An SU(N) antiferromagnet on a graph of eight sites and 13 bonds

Each site has one of N colours A, B, …, and Pᵢⱼ swaps two sites. Enclose the lowest eigenvalue E₀ of
  (a) H = P₁₂ + P₁₃ + 3P₂₃ + P₂₄ + 2P₃₄ + 2P₃₅ + 2P₃₆ + P₄₆ + 3P₄₇ + 2P₅₆ + 3P₅₈ + 3P₆₇ + P₆₈, with N = 4
  (b) H = P₁₂ + 2P₁₃ + 3P₂₃ + P₂₄ + 3P₃₄ + 3P₃₅ + 3P₃₆ + 3P₄₆ + 3P₄₇ + P₅₆ + 3P₅₈ + 2P₆₇ + 2P₆₈, with N = 3
  (c) H = 2P₁₂ + P₁₃ + 3P₂₃ + P₂₄ + 2P₃₄ + 3P₃₅ + P₃₆ + 2P₄₆ + P₄₇ + 3P₅₆ + P₅₈ + P₆₇ + P₆₈, with N = 4
  (d) H = 3P₁₂ + 4P₁₃ + 4P₂₃ + 4P₂₄ + 3P₃₄ + P₃₅ + 3P₃₆ + P₄₆ + 3P₄₇ + P₅₆ + P₅₈ + 3P₆₇ + 3P₆₈, with N = 3

Bounds are rounded outwards (lower ones down, upper ones up). Percentages come from the rounded numbers as printed.

(a) Each swap is ±1, so E₀ ≥ −25. A group of sites is classified by Young diagrams of at most N rows, written by their row lengths. The sum of the swaps of a new site with the group equals the content of the new box, its column minus its row (Jucys and Murphy). Too few colours forbid the lowest contents. Split H into the left sides of
  P₂₃ + P₃₄ + P₃₅ + P₃₆ ≥ −3: site 3's box has content at least 1 − N = −3
  P₁₃ + P₂₃ + P₃₄ + P₃₅ + P₃₆ ≥ −3: site 3's box has content at least −3
  P₄₆ + P₅₆ + P₆₇ + P₆₈ ≥ −3: site 6's box has content at least −3
  P₁₂ + P₂₃ + P₂₄ + 3P₄₇ + P₅₆ + 3P₅₈ + 2P₆₇ ≥ −12
The shared terms add up: 1 + 1 + 1 = 3 for P₂₃; 1 + 1 = 2 for P₅₆, P₃₄, P₃₅, P₃₆; 2 + 1 = 3 for P₆₇. So E₀ ≥ −21.

For an upper bound, take the antisymmetric states of colours ABCD on sites 1, 2, 3 and 4; ABCD on sites 5, 6, 7 and 8. A swap is −1 within a group, and between groups its mean is the chance that the two colours agree. So ⟨H⟩ = −1 − 1 + 3·(−1) − 1 + 2·(−1) + 2·(1/4) + 2·(1/4) + 1/4 + 3·(1/4) + 2·(−1) + 3·(−1) + 3·(−1) − 1 = −15.

Hence −21 ≤ E₀ ≤ −15, a gap of 28% of the trial energy's depth below the spectrum's mean (at 25/4).

(b) Each swap is ±1, so E₀ ≥ −30. The swaps of two new sites with a group add up to their two contents minus their own swap, which must be 1 if their boxes share a row and −1 if they share a column. Split H into the left sides of
  P₁₂ + P₂₃ + P₂₄ ≥ −2: site 2's box has content at least −2
  P₃₄ + P₃₆ + P₄₇ + P₆₇ ≥ −2: adding 3 and 7 to {4, 6} gives at least 1 − 2 − 1 from (1, 1), −1 + 0 − 1 from (2)
  P₃₅ + P₃₆ + P₅₈ + P₆₈ ≥ −2: adding 3 and 8 to {5, 6} gives at least 1 − 2 − 1 from (1, 1), −1 + 0 − 1 from (2)
  2(P₁₃ + P₂₃ + P₃₅) ≥ −4: site 3's box has content at least −2
  2(P₃₄ + P₄₆ + P₄₇) ≥ −4: site 4's box has content at least −2
  P₃₆ + P₄₆ + P₅₆ + P₆₇ + P₆₈ ≥ −2: site 6's box has content at least −2
  2P₅₈ ≥ −2
Here 2 + 1 = 3 for P₅₈, P₄₆; 1 + 2 = 3 for P₂₃, P₃₄, P₄₇, P₃₅; 1 + 1 + 1 = 3 for P₃₆; 1 + 1 = 2 for P₆₇, P₆₈. So E₀ ≥ −18.

For an upper bound, take the antisymmetric states of colours ABC on sites 1, 2 and 3; ABC on sites 4, 6 and 7; AC on sites 5 and 8. So ⟨H⟩ = −1 + 2·(−1) + 3·(−1) + 1/3 + 3·(1/3) + 3·(1/3) + 3·(1/3) + 3·(−1) + 3·(−1) + 1/3 + 3·(−1) + 2·(−1) + 2·(1/3) = −38/3 ≤ −12.6666.

Hence −18 ≤ E₀ ≤ −12.6666, a gap of 24% of the trial energy's depth below the spectrum's mean (at 10). Numerically (uncertified) E₀ ≈ −14.7024, so the lower bound has 62% of the slack.

(c) Each swap is ±1, so E₀ ≥ −22. Split H into the left sides of
  P₁₃ + P₂₃ + P₃₄ + P₃₅ + P₃₆ ≥ −3: site 3's box has content at least −3
  P₂₄ + P₃₄ + P₄₆ + P₄₇ ≥ −3: site 4's box has content at least −3
  P₄₆ + P₅₆ + P₆₇ + P₆₈ ≥ −3: site 6's box has content at least −3
  2P₁₂ + 2P₂₃ + 2P₃₅ + 2P₅₆ + P₅₈ ≥ −9
Here 2 + 1 = 3 for P₂₃, P₃₅, P₅₆; 1 + 1 = 2 for P₃₄, P₄₆. So E₀ ≥ −18.

For an upper bound, take the antisymmetric states of colours ABCD on sites 1, 2, 3 and 4; ABCD on sites 5, 6, 7 and 8. So ⟨H⟩ = 2·(−1) − 1 + 3·(−1) − 1 + 2·(−1) + 3·(1/4) + 1/4 + 2·(1/4) + 1/4 + 3·(−1) − 1 − 1 − 1 = −53/4 = −13.25.

Hence −18 ≤ E₀ ≤ −13.25, a gap of 25% of the trial energy's depth below the spectrum's mean (at 11/2).

(d) Each swap is ±1, so E₀ ≥ −34. Split H into the left sides of
  (3/2)(P₁₂ + P₁₃ + P₂₄ + P₃₄) ≥ −3: adding 1 and 4 to {2, 3} gives at least 1 − 2 − 1 from (1, 1), −1 + 0 − 1 from (2)
  (3/2)(P₁₂ + P₂₃ + P₂₄) ≥ −3: site 2's box has content at least −2
  (1/3)(P₃₄ + P₃₆ + P₄₇ + P₆₇) ≥ −2/3: adding 3 and 7 to {4, 6} gives at least 1 − 2 − 1 from (1, 1), −1 + 0 − 1 from (2)
  (1/3)(P₃₅ + P₃₆ + P₅₈ + P₆₈) ≥ −2/3: adding 3 and 8 to {5, 6} gives at least 1 − 2 − 1 from (1, 1), −1 + 0 − 1 from (2)
  (1/6)(P₁₃ + P₂₃ + P₃₄) ≥ −1/3: site 3's box has content at least −2
  (2/3)(P₁₃ + P₂₃ + P₃₅) ≥ −4/3: site 3's box has content at least −2
  (5/3)(P₁₃ + P₂₃ + P₃₆) ≥ −10/3: site 3's box has content at least −2
  P₂₄ + P₃₄ + P₄₇ ≥ −2: site 4's box has content at least −2
  (2/3)(P₃₆ + P₆₇ + P₆₈) ≥ −4/3: site 6's box has content at least −2
  P₄₆ + P₆₇ + P₆₈ ≥ −2: site 6's box has content at least −2
  P₅₆ + P₆₇ + P₆₈ ≥ −2: site 6's box has content at least −2
  (5/3)P₄₇ + (2/3)P₅₈ ≥ −7/3
Here 5/3 + 1/3 + 1 = 3 for P₄₇; 2/3 + 1/3 = 1 for P₅₈; 3/2 + 3/2 = 3 for P₁₂; 3/2 + 1/6 + 2/3 + 5/3 = 4 for P₁₃, P₂₃; 3/2 + 3/2 + 1 = 4 for P₂₄; 3/2 + 1/3 + 1/6 + 1 = 3 for P₃₄; 1/3 + 1/3 + 5/3 + 2/3 = 3 for P₃₆; 1/3 + 2/3 + 1 + 1 = 3 for P₆₇, P₆₈; 1/3 + 2/3 = 1 for P₃₅. So E₀ ≥ −22.

For an upper bound, take the antisymmetric states of colours ABC on sites 1, 2 and 3; ABC on sites 4, 6 and 7; AB on sites 5 and 8. So ⟨H⟩ = 3·(−1) + 4·(−1) + 4·(−1) + 4·(1/3) + 3·(1/3) + 1/3 + 3·(1/3) − 1 + 3·(−1) + 1/3 − 1 + 3·(−1) + 3·(1/3) = −14.

Hence −22 ≤ E₀ ≤ −14, a gap of 32% of the trial energy's depth below the spectrum's mean (at 34/3). Numerically E₀ ≈ −17.4047, so the lower bound has 57% of the slack.